Inner projections for two electrons on a 3-sphere

Two electrons on the surface of a 3-sphere in ℝ⁴ have H = −½(∇₁² + ∇₂²) + V, with V = 5/r along the chord r, for unit radius. For a radius of 5 bohr the energy is E/25 hartree. E is the lowest level of symmetry ³D°, whose states are functions of r times (x₁y₂ − x₂y₁)(z₁ + z₂) + (x₁z₂ − x₂z₁)(y₁ + y₂).

Bounds are rounded outwards (lower ones down, upper ones up). Gaps come from the printed numbers.

Write the state as f(r) times the free state with orbital momenta 1 and 2. On f, H = 11/2 + K + V, and means ⟨…⟩ have the weight r⁴(4 − r²)^(5/2) on [0, 2]. Here Krᵏ = ¼k(k + 10) rᵏ − k(k + 3) rᵏ⁻², so Kr = −4/r + (11/4)r and Kr² = −10 + 6r². Its levels are 0, 6, 14, … ⟨Krᵏ⟩ = 0 and ⟨r⟩ = μ = (8192/2079)/π ≈ 1.254254 give ⟨r⁻¹⟩ = (11/16)μ, ⟨r²⟩ = 5/3, ⟨r³⟩ = (24/13)μ, ⟨r⁴⟩ = 10/3 and ⟨r⁵⟩ = (256/65)μ.

Schwarz's inequality gives V ≥ |g⟩⟨g|/⟨g²/V⟩ for any g. Choosing g = (K − ε)f makes this weaker repulsion solvable: it lifts as many of K's levels above ε as the quadratic form G = ⟨fg⟩ + ⟨g²/V⟩ has negative directions. Try f = 1 + (5/4)r, with Kf = −5/r + (55/16)r and 1/V = r/5:
⟨f²⟩ = ⟨1 + (5/2)r + (25/16)r²⟩ = 1 + (5/2)μ + 125/48 = 173/48 + (5/2)μ
⟨f Kf⟩ = ⟨−5/r − 25/4 + (55/16)r + (275/64)r²⟩ = −(55/16)μ − 25/4 + (55/16)μ + 1375/192 = 175/192
⟨rf²⟩ = ⟨r + (5/2)r² + (25/16)r³⟩ = μ + 25/6 + (75/26)μ = 25/6 + (101/26)μ
⟨rf Kf⟩ = ⟨−5 − (25/4)r + (55/16)r² + (275/64)r³⟩ = −5 − (25/4)μ + 275/48 + (825/104)μ = 35/48 + (175/104)μ
⟨r(Kf)²⟩ = ⟨25/r − (275/8)r + (3025/256)r³⟩ = (275/16)μ − (275/8)μ + (9075/416)μ = (1925/416)μ.
So G ≈ 2.0722 − 7.8757ε + 1.8078ε², negative from 0.281 to 4.075. Hence E − 11/2 ≥ 4.075. This f has the exact cusp, so (K + V)f = 25/4 + (55/16)r, with mean 4.08348 and variance 0.0394. Temple's bound with the free level 6 is 4.062.

At ε = 4.077, one level must be lifted:
f = 1 + 1.3r + 0.15r²
g = −5.2/r − 5.577 − 1.7251r + 0.28845r²
⟨fg⟩ ≈ ⟨−5.2/r − 12.337 − 9.7552r − 2.79073r² + 0.11622r³ + 0.0432675r⁴⟩ ≈ −33.2943
⟨g²/V⟩ ≈ ⟨5.408/r + 11.6002 + 9.80879r + 3.24838r² − 0.0482803r³ − 0.199042r⁴ + 0.0166407r⁵⟩ ≈ 33.2871.
G ≈ −0.0072 < 0, so E − 11/2 ≥ 4.077. Bazley's projection on 1, 2, 4, 8 and 16 of K's eigenfunctions gives 3.986, 4.063, 4.0756, 4.07760 and 4.077834.

Building f from the first n of 1, r, r², …, with Rayleigh–Ritz in the same, encloses E − 11/2. Gaps are relative to V's shift of this level, about 4.08.
n | lower | upper | gap | time
2 | 4.0767 | 4.0785 | 0.044% | 9 ms
3 | 4.0778525 | 4.0778585 | 0.00015% | 10 ms
4 | 4.077857057 | 4.077857131 | 1.8×10⁻⁶% | 10 ms
So 9.577857057 ≤ E ≤ 9.577857131.